The mixture A₁₀B₂ in a one-dimensional trap, with Gaussian forces

Ten bosons A of mass 1 and two bosons B of mass 1 move in ℝ, each with p²/2m + ½mx² (ħ = ω = 1). A pair at distance r has V = −0.2 exp(−r²/2.25) for AA, V = −0.2 exp(−r²/2.25) for AB and V = 0.2 exp(−r²/2.25) for BB. E is the ground-state energy.

Bounds, including those on the pairs' levels, are rounded outwards (lower ones down, upper ones up). The gap and percentages come from the printed numbers.

The total mass is 10 + 2 = 12. Post's identity makes H − 1/2 a sum of pair terms ½wp² + ½kr² + V, with k = mm′/12 and w = (m + m′)²/(12mm′). Bazley's projection certifies their levels.
pair | number | k | w | √(wk) | first order | level ≥
AA | 45 | 1/12 | 1/3 | 0.16667 | 0.0833 − 0.1455 | −0.0686
AB | 20 | 1/12 | 1/3 | 0.16667 | 0.0833 − 0.1455 | −0.0686
BB | 1 | 1/12 | 1/3 | 0.16667 | 0.0833 + 0.1455 | 0.2193
So E ≥ 0.5 − 45 × 0.0686 − 20 × 0.0686 + 0.2193 = −3.7397.

The internal kinetic energy of A₁₀ and B₂ can be reshared, since any normalized mix of pᵢ − P/N, pⱼ − P′/N′ and two species' relative momentum is conjugate to r, with P and P′ their total momenta. A share s from N bosons of total mass M gives like pairs w = 4s/M, and n unlike pairs √w = Σ√(s(N − 1)²/Mn) + √((M + M′)²/12MM′n). A gives 0.834 (was 5/6) to AA and 0.166 (was 1/6) to AB; B gives 0.977 (was 5/6) to AB and 0.023 (was 1/6) to BB (0.20 s to optimize).
pair | w, rounded down | √(wk) | first order | level ≥
AA | 0.834 × 2/5 ≥ 0.33360 | 0.1667 | 0.0834 − 0.1455 | −0.0686
AB | [√(0.166 × 81/200) + √(0.977 × 1/40) + √(3/100)]² ≥ 0.34665 | 0.1700 | 0.0850 − 0.1448 | −0.0663
BB | 0.023 × 2 ≥ 0.046000 | 0.06191 | 0.0310 + 0.1734 | 0.1896
Now E ≥ 0.5 − 45 × 0.0686 − 20 × 0.0663 + 0.1896 = −3.7234.

From above take exp(−½Σar²), with a = 0.12 for AA, 0.12 for AB and 0.057 for BB. A pair has ⟨r²⟩ = (1/2)R and ⟨exp(−r²/2.25)⟩ = (1 + R/2.25)^(−1/2), where R is its resistance in a network of conductances a. Modes within A have stiffness 10 × 0.12 + 2 × 0.12 = 1.44 and within B have stiffness 10 × 0.12 + 2 × 0.057 = 1.314. Energies are rounded up.
pair | R | (1/4)a(1/m + 1/m′) | (1/4)kR | ⟨V⟩ | all such pairs
AA | 2/1.44 ≈ 1.3889 | 0.060000 | 0.028936 | −0.157266 | −3.074850
AB | (9/10)/1.44 + (1/2)/1.314 + 1/2.400 ≈ 1.42218 | 0.060000 | 0.029629 | −0.156552 | −1.338460
BB | 2/1.314 ≈ 1.52207 | 0.028500 | 0.031710 | 0.154466 | 0.214676
With the centre of mass, E ≤ −3.6986.

So −3.7234 ≤ E ≤ −3.6986. The gap 0.0248 is 0.24% of the trial state's Σ|⟨V⟩| = 10.4, and resharing closed 40% of Post's. Gaussians of the unrounded widths overshoot the reshared levels by totals of 0.0143 for AA, 0.0063 for AB and 0.0041 for BB, leaving 0.0001 for the trial state's extra kinetic energy and rounding. Attraction wins, as E is below the free 6. Without the trap this state has internal energy −6.125 or less, so some of the atoms bind by themselves.

Changing only AB gives:
V for AB | A's share to AB | Post | reshared | upper
0.2 exp(−r²/2.25) | 0.034 | 2.018 | 2.166 | 2.226
−0.1 exp(−r²/2.25) | 0.129 | −2.192 | −2.172 | −2.151
−0.4 exp(−r²/2.25) | 0.236 | −6.962 | −6.902 | −6.869